Is there a gap in a qutrit chain with the moves 01 ↔ 10, 02 ↔ 11 and 12 ↔ 21?

Each site of an infinite chain has the states |0⟩, |1⟩, |2⟩, and H = Σhᵢ, where hᵢ acts on 2 consecutive sites as P₁ + P₂ + P₃ + P₄, with orthogonal projectors on
P₁: 2|01⟩ − |10⟩
P₂: |02⟩ + 2|11⟩
P₃: |12⟩ − 2|21⟩
P₄: |22⟩
Bound Δ, the infimum of the positive spectrum over all finite defects and domain walls between zero-energy states.

All bounds are rounded outwards (lower ones down, upper ones up). The percentage width comes from the printed bounds, as does the percentage after “at least”, which is rounded down.

The moves conserve the count N(1) + 2N(2). Up to period 3, the repeating pattern on which no term acts is 0.

Upper bounds. H maps a finite defect in such patterns only to other shapes and positions of it, and any positive level among these is at least Δ (z is the Bloch phase per step, tried at ±1). A search of hundreds of defects for low levels gave these examples:
- …000 1 000… only hops, in steps of 1. On it 5H = 5 − 2z − 2z⁻¹. At z = 1 this is 1/5.
- …000 2 000… reaches more than 1000 shapes. Keeping 3, 10, 40, 200, 1000 of them, always adding the narrowest neighbour (widths up to 3, 10, 40, 200, 1000), and minimizing ⟨H²⟩/⟨H⟩, which ignores zero modes, gives Δ ≤ 0.106, 0.0766, 0.0766, 0.0766, 0.0766, the last at z = 1.

On 3 sites, h₁+h₂ splits the strings on which it acts into connected classes:
001 010 100 (and 1 more with this spectrum): [[4,−2,0], [−2,5,−2], [0,−2,1]]/5, eigenvalues 0, 3/5, 7/5
002 011 020 101 110: [[1,2,0,0,0], [2,8,0,−2,0], [0,0,1,0,2], [0,−2,0,5,−2], [0,0,2,−2,5]]/5, characteristic polynomial x(625x⁴ − 2500x³ + 3150x² − 1300x + 89), eigenvalues 0, 0.0847, 0.650, 1.35, 1.92
012 021 102 111: [[5,−2,−2,0], [−2,5,0,2], [−2,0,2,2], [0,2,2,8]]/5, characteristic polynomial 625x⁴ − 2500x³ + 3125x² − 1250x + 36, eigenvalues 0.0312, 0.752, 1.25, 1.97
022 112 121 202 211: [[6,2,0,0,0], [2,5,−2,0,0], [0,−2,5,0,−2], [0,0,0,1,2], [0,0,−2,2,8]]/5, characteristic polynomial (x − 1)(625x⁴ − 2500x³ + 3025x² − 1050x + 64), eigenvalues 0.0769, 0.445, 1, 1.55, …
122 212 221: [[6,−2,0], [−2,5,−2], [0,−2,9]]/5, eigenvalues 3/5, 7/5, 2
220: 1
222: 2

Lower bounds. Let εₘ be the least nonzero level of m consecutive terms with open ends. Terms more than 1 apart commute, so their products are ≥ 0, and ‖h‖ ≤ 1. Squaring the block and adding its translates, as Knabe did, then gives Δ ≥ (mεₘ − 1)/(m − 1), which no length below makes positive. More flexibly, a semidefinite program makes Σᵢⱼhᵢhⱼ/(m − |i − j|) − γΣhᵢ/m + Y⊗1 − 1⊗Y ≥ 0 on the block, where Y acts on the excited states of m − 1 terms, within each class of strings that they connect. Over all translates Y cancels and only distant products are missing, so H² ≥ γH and Δ ≥ γ.
m | largest matrix | εₘ ≥ | in the class of | unknowns in Y | γ | seconds
2 | 5 | 0.0311 | 012 | 4 | fails (≈ −0.87) | 0.02
3 | 12 | 0.0305 | 0012 | 49 | fails (≈ −0.016) | 0.03
4 | 30 | 0.0302 | 00012 | 362 | 0.0522 | 0.2
5 | 76 | 0.0301 | 000012 | 2611 | 0.0687 | 4
6 | 196 | 0.0300 | 0000012 | – | not run | 0.1

What mattered at m = 4. Each version of that inequality is limited by a worst block state (uncertified), whose products at distance 0, 1, … add up to about the best γ, in units of its energy. With Y = 0 it has 39, 49, 10, 2% of its energy on successive terms, whereas Y forces equal shares.
version | % of its energy in the leading parts of h | products by distance | γ
Y = 0 | P₂: 65, P₁: 19, P₃: 16 | 1.000, −1.300, 0.021, 0.001 | none
no products beyond distance 1 | P₁: 67, P₂: 33 | 1.000, −1.169 | none
full | P₁: 64, P₂: 36, the rest: <1 | 1.0000, −0.9743, 0.0256, 0.0010 | 0.0522

So 0.0687 ≤ Δ ≤ 0.0766, a width of 10% of the upper bound. The level ε₆ ≤ 0.0301, with 45, 52, 3, <1, ≈0, ≈0% of its energy on successive terms, lies at least 56% below Δ: the ends put it inside the bulk gap.